Frustrating spins 1 on an offset stack of two triangles

All 6 sites have spin s = 1. H = Σ J Sᵢ·Sⱼ over 9 bonds:
J = 2 on 1–3, 2–3, 3–4, 4–6, 5–6
J = 1 on 3–5
J = x on 1–2, 2–4, 4–5
As x rises from 0, bound the first point x* at which the ground state's total spin changes.

Bounds are rounded outwards (lower ones down, upper ones up), and the intercepts and slopes of the states' lines are rounded up. Percentages come from the printed bounds.

Write H = A + xB. For x ≤ 0, Lieb–Mattis applies to the sublattices {1,2,4,5} and {3,6}, of spins 4×1 = 4 and 2×1 = 2, so S = 2. Let E be the lowest energy with S = 2, and F that of the other 6 sectors. Certified diagonalization (<0.1 s) gives, at x = 0:
S | multiplets | energy ≥ | slope ⟨B⟩ ≤
0 | 15 | −10.719 | −0.218
1 | 36 | −12.643 | 2.059
2 | 40 | −14.541 | 2.884
3 | 29 | −11.025 | 2.885
4 | 15 | −5.671 | 2.920
5 | 5 | 1.697 | 2.936
The one sector left out has energy ≥ 10.999.

Split B into solvable pieces, with S(…) summing spins:
  S₄·S(2,5) ≥ −1×(2 + 1) = −3
  S₁·S₂ ≥ −1×(1 + 1) = −2
So B ≥ −3 − 2 = −5. By Weyl, F ≥ −12.643 − 5x while E's state at x = 0 gives E ≤ −14.54 + 2.884x, so x* ≥ 1.897/7.884 ≥ 0.240.

E and F are concave, so they lie above their chords and below their states' lines ⟨A⟩ + x⟨B⟩. The spin holds while one of E's lines is under F's chords, and has changed once one of F's lines is under E's chords. A coarse scan first finds the spin changed at x = 1, so start there.
x = 1: E ≥ −11.729 with line −14.38 + 2.653x, and F ≥ −12.548 (S = 1) with line −12.317 − 0.23x.
  −14.54 + 2.884x minus F's chord is −1.897 at 0 and 0.892 at 1, so x* ≥ 1×1.897/2.789 ≥ 0.680.
  −12.317 − 0.23x minus E's chord is 2.224 at 0 and −0.818 at 1, so x* ≤ 1×2.224/3.042 ≤ 0.732.
x = 0.7: E ≥ −12.548 with line −14.5 + 2.79x, and F ≥ −12.502 (S = 1) with line −12.444 − 0.081x.
  [0, 0.7] is safe: at worst, at 0.7, −12.547 < −12.502.
  −14.5 + 2.79x minus F's chord is −0.045 at 0.7 and 0.838 at 1, so x* ≥ 0.7 + 0.3×0.045/0.883 ≥ 0.7152.
  −12.444 − 0.081x minus E's chord is 0.0473 at 0.7 and −0.796 at 1, so x* ≤ 0.7 + 0.3×0.0473/0.8433 ≤ 0.7169.

So 0.7152 ≤ x* ≤ 0.7169. The width is 0.24% of the lower end, and Weyl's bound reached 34% of that end. To first order in x, S = 0 would cross at (−10.719 + 14.541)/(2.884 + 0.218) ≈ 1.23. Classical spins start to cant near 0.679. Further diagonalization finds a ground state with S = 1 at x = 0.719 and 1; S = 0 at x = 1.5, 2 and 3; S = 1 at x = 5; S = 0 at x = 10.